Extinction rate of a population with one-way infection, coalescence and triplet annihilation

Each site of an infinite chain is empty (0) or holds a particle (1). Strings of adjacent sites change as follows:
1 → 0 at rate 1
10 → 11 at rate 0.5
11 → 10 and 11 → 01 at rate 0.5 each
111 → 000 at rate 0.5
Bound the gap α above the empty state: the supremum of the rates at which the mean particle number decays exponentially from every finite start.

Bounds are rounded outwards (lower ones down, upper ones up). Percentages come from the printed bounds.

Let [w] count the occurrences of a pattern w, with * for any site, and let a prime denote the expected rate of change. Empty sites can be eliminated, as in [10] = [1] − [11]. Then
[1]′ = −0.5[1] − 1.5[11] − 1.5[111]
[11]′ = 0.5[1] − 3.5[11] + 0.5[1*1] − 2.5[111] − [1111]
[1*1]′ = 0.5[11] − 2[1*1] − 2[111] + 0.5[1**1] − 0.5[1*11] − [11*1] − [1111] − 0.5[1*111] − 0.5[111*1]
[111]′ = 0.5[11] + 0.5[1*1] − 6.5[111] + 0.5[1*11] − 2.5[1111] − [11111]

Lower bounds. These equations need not close. It is enough to find a combination F, at least a multiple of the particle number, with F′ ≤ −γF in every finite configuration; then α ≥ γ.
- F = [1] has F′ = −0.5[1] − 1.5[11] − 1.5[111]. On the configurations 1, 11, 101, 111, 1001, 1011, 1101, 1111, −F′/F is 0.50, 1.25, 0.50, 2.00, 0.50, 1.00, 1.00, 2.38. In general −F′ − 0.5F = 1.5[11] + 1.5[111] ≥ 0, so α ≥ 0.5.
- F = 2[1] − [11] = [1] + [01] has F′ = −1.5[1] + 0.5[11] − 0.5[1*1] − 0.5[111] + [1111]. On the configurations 1, 11, 101, 111, 1001, 1011, 1101, 1111, −F′/F is 0.75, 0.83, 0.88, 1.13, 0.75, 0.90, 0.90, 1.10. In general −F′ − 0.75F = 0.25[11] + 0.5[101] + [0111] ≥ 0, so α ≥ 0.75.
- F = 20[1] − 11[11] − 2[1*1] + 2[111] = 9[1] + 9[01] + 2[001] has F′ = −15.5[1] + 8.5[11] − 0.5[1*1] − 11.5[111] − [1**1] + 2[1*11] + 2[11*1] + 8[1111] + [1*111] + [111*1] − 2[11111]. On the configurations 1, 11, 101, 111, 1001, 1011, 1101, 1111, −F′/F is 0.78, 0.78, 0.83, 1.09, 0.80, 0.80, 0.80, 1.05. In general −F′ − 0.77F = 0.085[1] + 0.015[010] + 0.04[101] + 0.985[111] + [0101] + 9[0111] + [1001] + [1010] + [00111] + [11100] ≥ 0, so α ≥ 0.77.

Upper bounds. Ending the process once its particles span more than 3 sites only speeds the decay. The shapes 1, 11, 101, 111 then have the generator G = [[−1.5,0.5,0,0], [3,−3.5,0,0.5], [2,0,−3,0.5], [0,3,2,−6]]. The vector f = (6, 8, 7, 7) has −Gf = (5, 6.5, 5.5, 4) ≤ 0.834f, so α ≤ 0.834. Widths 2, 4, 6, 9, 12 with f optimized give 0.919, 0.7986, 0.78977, 0.789018, 0.789002 (the last in 4 s).

An F with F′ ≥ −γF likewise gives α ≤ γ. Linear programs over the patterns up to each length, verified in integers, give:
length | α ≥ | α ≤ | seconds
1 | 0.500 | 3.50 | 0.2
2 | 0.761 | 1.08 | 0.2
3 | 0.775 | 0.864 | 0.2
4 | 0.7878 | 0.808 | 0.3
5 | 0.788910 | 0.7937 | 0.4
6 | 0.788990 | 0.7903 | 0.8
8 | 0.789000 | 0.78910 | 19

So 0.789000 ≤ α ≤ 0.789002, a width of under 0.001% of the upper bound. Counts of single sites reach 63% of the upper bound.